A lower bound worked in full for vinylallene (C₅H₆), (4e, 4o)

The model geometry is Cs, with these bond lengths in Å: C1–C2 1.33; C2–C3 1.45; C3–C4 1.31; C4–C5 1.29; C1–H1 1.08; C1–H2 1.08; C2–H3 1.08; C3–H4 1.08; C5–H5, C5–H6 1.08. Angles: C3–C4–C5 180°, C4–C3–C2 123°, C1–C2–C3 123°, H4–C3–C2 117°, H3–C2–C3 116°, H1–C1–C2 122°, H2–C1–C2 122°, H5–C5–C4 122°. Dihedrals: H5–C5–C3–C2 −90°, C4–C3–C2–C1 180°, H4–C3–C2–C1 0°, H3–C2–C3–C4 0°, H1–C1–C2–C3 0°, H2–C1–C2–C3 180°. H is the Coulomb Hamiltonian of 4 electrons in the 4 natural orbitals of a ¹A′ CASSCF/cc-pVDZ solution, with 16 inner orbitals (14 a′, 2 a″) kept full.

Orbitals (Cs labels; main atomic weights):
1 (a′): σ(C2–C3); C3 2p 39%, C2 2p 34%
2 (a″): π(C1–C2); C1 2p 51%, C2 2p 46%
3 (a″): π*(C1–C2); C1 2p 49%, C2 2p 48%
4 (a′): σ*(C2–C3); C2 2p 29%, C3 2p 28%, C2 2s 19%

With E_pq = Σ_σ a†_pσ a_qσ, and leaving out the constant energy of the nuclei and inner orbitals, H = Σ h_pq E_pq + ½ Σ (pq|rs)(E_pq E_rs − δ_qr E_ps). The integrals below, rounded to whole millihartrees (mEh), define this finite model, whose lower bounds say nothing about the continuum. Those not related to them by permutation symmetry are zero.
h₁₁ = −2134, h₂₂ = −1528, h₃₃ = −1281, h₄₄ = −1116, h₁₄ = 154, h₂₃ = 192
(11|11) = 703, (22|22) = 445, (33|33) = 477, (44|44) = 732, (11|22) = 362, (11|33) = 390, (11|44) = 690, (22|33) = 449, (22|44) = 377, (33|44) = 412
(12|12) = 15, (13|13) = 22, (14|14) = 165, (23|23) = 132, (24|24) = 12, (34|34) = 22
(11|14) = −19, (11|23) = −108, (12|13) = −17, (12|24) = −12, (12|34) = 15, (13|24) = 14, (13|34) = −20, (14|22) = −74, (14|23) = 39, (14|33) = −88, (14|44) = −33, (22|23) = 6, (23|33) = −1, (23|44) = −122, (24|34) = −16

Enclose its lowest singlet energy E by a trial state and a certificate short enough to check.

Energy bounds are rounded outwards (lower ones down, upper ones up), and floors on eigenvalues and the certificate's constant are rounded down. Gaps come from the printed energies.

The determinant Φ with occupations |2200⟩ has E₀ = 2h₁₁ + 2h₂₂ + (11|11) + (22|22) + 4(11|22) − 2(12|12) = −4758. These orthogonal functions have its spin:
E₃₂²Φ/2, with coupling to Φ (23|23) = 132, lies −2h₂₂ + 2h₃₃ − (22|22) + (33|33) − 4(11|22) + 4(11|33) + 2(12|12) − 2(13|13) = 624 above it
E₄₁²Φ/2, with coupling to Φ (14|14) = 165, lies −2h₁₁ + 2h₄₄ − (11|11) + (44|44) − 4(11|22) + 4(22|44) + 2(12|12) − 2(24|24) = 2131 above it
E₃₂E₄₁Φ, with squared norm 4 and coupling to Φ −2(13|24) + 4(14|23) = 128
E₃₁²E₄₂²Φ/4, with coupling to Φ 0
On Φ and these, H − E₀ has the lower triangle [0; 132, 624; 165, 0, 2131; 128, 126, 126, 6562; 0, 165, 132, 128, 2777]. The coefficients 1, −0.2, −0.08, −0.01, 0.02 give E ≤ −4758 − 42.4826/1.0472 ≤ −4798.56. Full CI, which is numerically exact, gives E ≤ −4799.829, so the correlation energy E₀ − E is 41.829 mEh.

On 4 electrons, H is a sum over pairs of K = (h + h′)/3 + v, where h and h′ act on the pair's two electrons and v is their repulsion. A singlet has on average 3 singlet and 3 triplet pairs. Each costs at least K's lowest eigenvalue for its spin (the D condition). The normalized pair 11 has 2×(−2134)/3 + 703 = −719.7, and 12 has (−2134 − 1528)/3 + 362 ± 15. Here are K's blocks, as rounded lower triangles, each with a floor on its eigenvalues that was proved by exact elimination.
Singlet 11, 14, 22, 23, 33, 44: [−719.7; 45.7, −228.3; 15.0, −17.0, −573.7; −24.0, 29.0, 99.0, −355.3; 22.0, −28.3, 132.0, 89.1, −377.0; 165.0, 25.9, 12.0, −22.6, 22.0, −12.0] ≥ −762.8
Singlet 12, 13, 24, 34: [−843.7; −61.0, −726.3; −34.7, 54.0, −492.3; 53.0, −56.7, −74.0, −365.0] ≥ −871.4
Triplet 12, 13, 24, 34: [−873.7; −27.0, −770.3; 10.7, −24.0, −516.3; −25.0, 16.7, −42.0, −409.0] ≥ −881.3
Triplet 14, 23: [−558.3; 1.0, −619.3] ≥ −619.4
So E ≥ −3×871.4 − 3×881.3 = −5258.1, a gap of 1096% of the correlation energy.

Holes give the Q condition. The full shell has the Fock elements F₁₁ = −2134 + 703 + 2×362 − 15 + 2×390 − 22 + 2×690 − 165 = 1251, F₂₂ = −1528 + 445 + 2×362 − 15 + 2×449 − 132 + 2×377 − 12 = 1134, F₃₃ = −1281 + 477 + 2×390 − 22 + 2×449 − 132 + 2×412 − 22 = 1522, F₄₄ = −1116 + 732 + 2×690 − 165 + 2×377 − 12 + 2×412 − 22 = 2375, F₁₄ = −190 and F₂₃ = −230, and the energy tr(h + F) = 223. Its 4 holes have −F for h and the same repulsion, and form 3 singlet and 3 triplet pairs.
Singlet 11, 14, 22, 23, 33, 44: [−131.0; 62.7, −353.7; 15.0, −17.0, −311.0; −24.0, 29.0, 116.9, −304.3; 22.0, −28.3, 132.0, 107.0, −537.7; 165.0, 42.9, 12.0, −22.6, 22.0, −851.3] ≥ −891.0
Singlet 12, 13, 24, 34: [−418.0; −48.3, −512.3; −22.7, 54.0, −780.7; 53.0, −44.7, −61.3, −865.0] ≥ −900.5
Triplet 12, 13, 24, 34: [−448.0; −14.3, −556.3; −1.3, −24.0, −804.7; −25.0, 4.7, −29.3, −909.0] ≥ −918.0
Triplet 14, 23: [−683.7; 1.0, −568.3] ≥ −683.8
So E ≥ 223 − 3×900.5 − 3×918.0 = −5232.5, a gap of 1034%.

Subtracting squares first does better. Let γ_pq = ⟨E_pq⟩ and Γ_pq,rs = Σ_στ ⟨a†_pσ a†_qτ a_sτ a_rσ⟩ = Γ_qp,sr = Γ_rs,pq in a real state, so that ⟨H⟩ = Σ h_pq γ_pq + ½ Σ (pr|qs) Γ_pq,rs. ‖B‖² is ⟨B†B⟩ summed over any spin components, P†_pq = a†_p↑a†_q↓ + a†_q↑a†_p↓ (one term if p = q), and σ_pq = a†_p σ a_q with Pauli's matrices.
s₁ = ‖P†₂₂ + 0.36P†₂₃ + 0.19P†₃₃‖² = 1.2953 − 1.1296γ₂₂ − 0.1657γ₃₃ − 0.8568γ₂₃ + 0.5Γ₂₂,₂₂ + 0.1296Γ₂₃,₂₃ + 0.1296Γ₂₃,₃₂ + 0.01805Γ₃₃,₃₃ + 0.72Γ₂₂,₂₃ + 0.19Γ₂₂,₃₃ + 0.1368Γ₂₃,₃₃
s₂ = ‖P†₁₄ + 0.28P†₁₁‖² = 2.0784 − 1.0784γ₁₁ − γ₄₄ − 0.56γ₁₄ + 0.0392Γ₁₁,₁₁ + Γ₁₄,₁₄ + Γ₁₄,₄₁ + 0.56Γ₁₁,₁₄
s₃ = ‖P†₁₁ + 0.18P†₂₂ + 0.09P†₄₄ + 0.08P†₃₃‖² = 1.0469 − γ₁₁ − 0.0324γ₂₂ − 0.0064γ₃₃ − 0.0081γ₄₄ + 0.5Γ₁₁,₁₁ + 0.0162Γ₂₂,₂₂ + 0.0032Γ₃₃,₃₃ + 0.00405Γ₄₄,₄₄ + 0.18Γ₁₁,₂₂ + 0.08Γ₁₁,₃₃ + 0.09Γ₁₁,₄₄ + 0.0144Γ₂₂,₃₃ + 0.0162Γ₂₂,₄₄ + 0.0072Γ₃₃,₄₄
s₄ = ‖E₁₂ − 0.89E₁₃ + 0.25E₄₃‖² = γ₂₂ + 0.8546γ₃₃ − 1.78γ₂₃ + Γ₁₂,₂₁ + 0.7921Γ₁₃,₃₁ + 0.0625Γ₃₄,₄₃ − 1.78Γ₁₂,₃₁ + 0.5Γ₁₃,₂₄ − 0.445Γ₁₃,₃₄
s₅ = ‖P†₂₂ − 0.2P†₁₁ + 0.19P†₃₃ + 0.01P†₄₄‖² = 1.0762 − 0.04γ₁₁ − γ₂₂ − 0.0361γ₃₃ − 0.0001γ₄₄ + 0.02Γ₁₁,₁₁ + 0.5Γ₂₂,₂₂ + 0.01805Γ₃₃,₃₃ + 0.00005Γ₄₄,₄₄ − 0.2Γ₁₁,₂₂ − 0.038Γ₁₁,₃₃ − 0.002Γ₁₁,₄₄ + 0.19Γ₂₂,₃₃ + 0.01Γ₂₂,₄₄ + 0.0019Γ₃₃,₄₄
s₆ = ‖E₁₄ + 0.12E₂₃ + 0.09E₃₂ + 0.09E₄₁‖² = 0.0081γ₁₁ + 0.0081γ₂₂ + 0.0144γ₃₃ + γ₄₄ + 1.0081Γ₁₄,₄₁ + 0.0225Γ₂₃,₃₂ + 0.18Γ₁₁,₄₄ + 0.2016Γ₁₂,₄₃ + 0.2562Γ₁₃,₄₂ + 0.0216Γ₂₂,₃₃
s₇ = ‖σ₁₄ − 0.08σ₄₁ − 0.03σ₃₂‖² = 0.0192γ₁₁ + 0.0027γ₂₂ + 3γ₄₄ − 2.0128Γ₁₄,₁₄ − 1.0064Γ₁₄,₄₁ − 0.0018Γ₂₃,₂₃ − 0.0009Γ₂₃,₃₂ + 0.48Γ₁₁,₄₄ + 0.12Γ₁₂,₃₄ + 0.06Γ₁₂,₄₃ − 0.0096Γ₁₃,₂₄ − 0.0048Γ₁₃,₄₂
s₈ = ‖σ₂₂ + 0.92σ₁₄‖² = 3γ₂₂ + 2.5392γ₄₄ − 1.6928Γ₁₄,₁₄ − 0.8464Γ₁₄,₄₁ − 3Γ₂₂,₂₂ − 3.68Γ₁₂,₂₄ − 1.84Γ₁₂,₄₂
s₉ = ‖P†₂₃ − 0.88P†₁₁‖² = 2.7744 − 0.7744γ₁₁ − γ₂₂ − γ₃₃ + 0.3872Γ₁₁,₁₁ + Γ₂₃,₂₃ + Γ₂₃,₃₂ − 1.76Γ₁₁,₂₃
s₁₀ = ‖E₁₃ + 0.8E₁₂ + 0.36E₄₃‖² = 0.64γ₂₂ + 1.1296γ₃₃ + 1.6γ₂₃ + 0.64Γ₁₂,₂₁ + Γ₁₃,₃₁ + 0.1296Γ₃₄,₄₃ + 1.6Γ₁₂,₃₁ + 0.576Γ₁₃,₂₄ + 0.72Γ₁₃,₃₄

In ⟨H⟩ − 259s₁ − 165.3s₂ − 138s₃ − 33s₄ − 66s₅ − 290s₆ − 152.6s₇ − 5.1s₈ − 20.3s₉ − 18s₁₀, these coefficients change:
constant: −1.2953×259 − 2.0784×165.3 − 1.0469×138 − 1.0762×66 − 2.7744×20.3 ≥ −950.87
γ₁₁: −2134 + 1.0784×165.3 + 138 + 0.04×66 − 0.0081×290 − 0.0192×152.6 + 0.7744×20.3 ≈ −1804.66
γ₂₂: −1528 + 1.1296×259 + 0.0324×138 − 33 + 66 − 0.0081×290 − 0.0027×152.6 − 3×5.1 + 20.3 − 0.64×18 ≈ −1207.24
γ₃₃: −1281 + 0.1657×259 + 0.0064×138 − 0.8546×33 + 0.0361×66 − 0.0144×290 + 20.3 − 1.1296×18 ≈ −1267.23
γ₄₄: −1116 + 165.3 + 0.0081×138 + 0.0001×66 − 290 − 3×152.6 − 2.5392×5.1 ≈ −1710.33
γ₁₄: 308 + 0.56×165.3 ≈ 400.57
γ₂₃: 384 + 0.8568×259 + 1.78×33 − 1.6×18 ≈ 635.85
Γ₁₁,₁₁: 351.5 − 0.0392×165.3 − 0.5×138 − 0.02×66 − 0.3872×20.3 ≈ 266.84
Γ₁₂,₂₁: 15 − 33 − 0.64×18 = −29.52
Γ₁₃,₃₁: 22 − 0.7921×33 − 18 ≈ −22.14
Γ₁₄,₁₄: 690 − 165.3 + 2.0128×152.6 + 1.6928×5.1 ≈ 840.49
Γ₁₄,₄₁: 165 − 165.3 − 1.0081×290 + 1.0064×152.6 + 0.8464×5.1 ≈ −134.76
Γ₂₂,₂₂: 222.5 − 0.5×259 − 0.0162×138 − 0.5×66 + 3×5.1 ≈ 73.06
Γ₂₃,₂₃: 449 − 0.1296×259 + 0.0018×152.6 − 20.3 ≈ 395.41
Γ₂₃,₃₂: 132 − 0.1296×259 − 0.0225×290 + 0.0009×152.6 − 20.3 ≈ 71.75
Γ₃₃,₃₃: 238.5 − 0.01805×259 − 0.0032×138 − 0.01805×66 ≈ 232.19
Γ₃₄,₄₃: 22 − 0.0625×33 − 0.1296×18 ≈ 17.6
Γ₄₄,₄₄: 366 − 0.00405×138 − 0.00005×66 ≈ 365.44
Γ₁₁,₁₄: −38 − 0.56×165.3 ≈ −130.57
Γ₁₁,₂₂: 15 − 0.18×138 + 0.2×66 = 3.36
Γ₁₁,₂₃: −34 + 1.76×20.3 ≈ 1.73
Γ₁₁,₃₃: 22 − 0.08×138 + 0.038×66 ≈ 13.47
Γ₁₁,₄₄: 165 − 0.09×138 + 0.002×66 − 0.18×290 − 0.48×152.6 ≈ 27.26
Γ₁₂,₂₄: −24 + 3.68×5.1 ≈ −5.23
Γ₁₂,₃₁: −34 + 1.78×33 − 1.6×18 = −4.06
Γ₁₂,₃₄: 28 − 0.12×152.6 ≈ 9.69
Γ₁₂,₄₂: −148 + 1.84×5.1 ≈ −138.62
Γ₁₂,₄₃: 78 − 0.2016×290 − 0.06×152.6 = 10.38
Γ₁₃,₂₄: 30 − 0.5×33 + 0.0096×152.6 − 0.576×18 ≈ 4.6
Γ₁₃,₃₄: −40 + 0.445×33 − 0.72×18 ≈ −38.28
Γ₁₃,₄₂: 78 − 0.2562×290 + 0.0048×152.6 ≈ 4.43
Γ₂₂,₂₃: 12 − 0.72×259 = −174.48
Γ₂₂,₃₃: 132 − 0.19×259 − 0.0144×138 − 0.19×66 − 0.0216×290 ≈ 62
Γ₂₂,₄₄: 12 − 0.0162×138 − 0.01×66 ≈ 9.1
Γ₂₃,₃₃: −2 − 0.1368×259 ≈ −37.43
Γ₃₃,₄₄: 22 − 0.0072×138 − 0.0019×66 ≈ 20.88
Sharing each, unrounded, among its equal moments gives new integrals, and a new K.
Singlet 11, 14, 22, 23, 33, 44: [−669.43; 2.09, −465.93; 3.36, −16.97, −658.70; 1.22, 29.00, 26.50, −357.67; 13.47, −28.28, 62.00, 123.40, −380.43; 27.26, 47.75, 9.10, −22.63, 20.88, −409.34] ≥ −672.76
Singlet 12, 13, 24, 34: [−671.49; −4.05, −656.10; −5.16, 4.52, −583.52; 10.03, −40.38, −32.02, −562.91] ≥ −672.75
Triplet 12, 13, 24, 34: [−612.45; 0.01, −611.82; −0.07, 0.08, −607.52; −0.35, 2.10, −0.02, −598.12] ≥ −612.48
Triplet 14, 23: [−196.42; 1.00, −501.16] ≥ −501.17
So E ≥ −950.87 − 3×672.76 − 3×612.48 = −4806.59, a gap of 16%, and with the short trial state −4806.59 ≤ E ≤ −4798.56.

What each square buys, with the weights optimized afresh each time:
square | E ≥ with those up to it | E ≥ with all but it
s₁ | −4970.1 | −4906.5
s₂ | −4924.6 | −4893.0
s₃ | −4868.9 | −4856.0
s₄ | −4851.9 | −4833.2
s₅ | −4837.4 | −4827.0
s₆ | −4827.6 | −4832.5
s₇ | −4814.6 | −4821.6
s₈ | −4809.2 | −4810.7
s₉ | −4807.4 | −4808.9
s₁₀ | −4806.0 | −4807.4

A semidefinite program over all squares of aa, a†a† and a†a (DQG) certifies −4801.235 (a gap of 3.4%, in 0.05 s). Adding T1 and T2′, the sums of two squares of cubic operators whose three-electron terms cancel, gives −4799.831 (within 0.002 mEh).